Effective mass along ∇x from the ground state's density, in a base-centred orthorhombic lattice with space group Ccce

In the infinite continuum, H = −∇² + (∇²√ρ)/√ρ has ground state √ρ, where

ρ = 1 − 0.4 C₁ + 0.9 C₂
C₁ = cos x sin y sin z
C₂ = sin 2x sin 2y cos z

The coordinates are the phases of the reciprocal basis vectors, in which ∇² = ∂x² + 0.75∂y² + 1.25∂z². For small k along ∇x the lowest band is φ|k|². Bound φ = m/m*, which is also a mean-field condensate's superfluid fraction at this density.

Bounds are rounded outwards (lower ones down, upper ones up). Percentages come from the printed numbers.

For periodic u, the state √ρ exp(iκ(x + u)) has energy κ²J, where J = ⟨ρ|∇(x + u)|²⟩ is a mean over the cell. The best u is exact to order κ², so φ = min J. Subdividing the cell proves 0.07 ≤ ρ ≤ 1.93, so φ ≥ 0.07. By Cauchy–Schwarz, any conserved current also gives a lower bound. A uniform one gives φ ≥ 1/⟨1/ρ⟩ ≥ 0.81, and straight streamlines (Leggett) the mean of each line's harmonic mean, φ ≥ 0.84. At fixed x, ρ averages to 1, so no u(x) improves on φ ≤ 1.

Any u has a residual r = ∇·ρ∇(x + u), and correcting it would lower J by exactly ⟨r (−∇·ρ∇)⁻¹ r⟩. Replacing ρ there by its extremes puts the minimum between J − R/0.07 and J − R/1.93, where R = ⟨r (−∇²)⁻¹ r⟩. These 14 waves are needed, with −∇²f = tf:

wave | t | mean square
f₁ = sin x sin y sin z | 3 | 1/8
f₂ = cos 2x sin 2y cos z | 8.25 | 1/8
f₃ = sin 2x | 4 | 1/2
f₄ = cos x cos y sin 2z | 6.75 | 1/8
f₅ = sin 2x cos 2y | 7 | 1/4
f₆ = sin 2x cos 2z | 9 | 1/4
f₇ = sin 2x cos 2y cos 2z | 12 | 1/8
f₈ = cos x cos 3y sin 2z | 12.75 | 1/8
f₉ = cos 3x cos y sin 2z | 14.75 | 1/8
f₁₀ = sin 4x | 16 | 1/2
f₁₁ = cos 3x cos 3y sin 2z | 20.75 | 1/8
f₁₂ = sin 4x cos 2z | 21 | 1/4
f₁₃ = sin 4x cos 4y | 28 | 1/4
f₁₄ = sin 4x cos 4y cos 2z | 33 | 1/8

∇x·∇C₁ = −f₁ and ∇x·∇C₂ = 2 f₂. So u = 0 has r = 0.4 f₁ + 1.8 f₂ and R = 0.4²×(1/8)/3 + 1.8²×(1/8)/8.25 ≈ 0.05576, giving 0.203 ≤ φ ≤ 0.972, which gains nothing from below. Next vary u in f₁ and f₂.

−∇·(C₁∇f₁) = (1/4) f₃ − (7/16) f₅ − (9/16) f₆ + (3/4) f₇
−∇·(C₂∇f₁) = (3/32) f₄ − (15/32) f₈ − (19/32) f₉ + (31/32) f₁₁
−∇·(C₁∇f₂) = (3/4) f₄ − (9/8) f₈ + (5/4) f₉ − (13/8) f₁₁
−∇·(C₂∇f₂) = f₁₀ + (21/16) f₁₂ − (7/4) f₁₃ − (33/16) f₁₄

With coefficients c₁ and c₂, J = 1 − 0.1 c₁ − 0.45 c₂ + 0.375 c₁² + 1.03125 c₂². Near its minimum, u = 0.13 f₁ + 0.22 f₂ has J ≈ 0.9443 and
r = 0.01 f₁ − 0.015 f₂ + 0.013 f₃ + 0.05503125 f₄ − 0.02275 f₅ − 0.02925 f₆ + 0.039 f₇ − 0.04415625 f₈ + 0.17946875 f₉ − 0.198 f₁₀ − 0.25634375 f₁₁ − 0.259875 f₁₂ + 0.3465 f₁₃ + 0.408375 f₁₄.
Then R ≈ 0.004564 (its largest parts being 27% from f₁₀, 23% from f₁₃ and 18% from f₁₂), so 0.879 ≤ φ ≤ 0.942. The best u has the symmetry of ∇x·∇ρ, and all such waves up to a cutoff give:

symmetrized waves in u | J ≤ | φ ≥ | φ ≤ | width/(1 − φ) | time
6 with t ≤ 8.25 | 0.945 | 0.880 | 0.942 | 100% | 0.8 ms
14 with t ≤ 14.25 | 0.945 | 0.881 | 0.942 | 98% | 0.6 ms
32 with t ≤ 24 | 0.942 | 0.910 | 0.941 | 50% | 3 ms
72 with t ≤ 41 | 0.9387 | 0.9339 | 0.9385 | 7.4% | 2 ms
159 with t ≤ 70.25 | 0.9383 | 0.9365 | 0.9382 | 2.7% | 4 ms
350 with t ≤ 119 | 0.93806 | 0.93770 | 0.93804 | 0.55% | 9 ms
474 with t ≤ 145.25 | 0.93803 | 0.93783 | 0.93803 | 0.32% | 18 ms

So 1.06606 ≤ m*/m ≤ 1.06630. The table's percentages take 1 − φ as 0.06197. Second order in ρ − 1 gives 1 − 0.05576, which is provably too high, by about 10% of 1 − φ. Along ∇y, φ lies in [0.9540, 0.9542], so that direction is lighter. Along ∇z, φ lies in [0.9740, 0.9742], so that direction is lighter.

Changing the modulation gives:

ρ | second order | certified φ
1 − 0.2 C₁ + 0.45 C₂ | 0.9861 | [0.9857, 0.9858]
1 + 0.9 C₂ | 0.9509 | [0.9458, 0.9460]
1 − 0.4 C₁ | 0.9933 | [0.9932, 0.9933]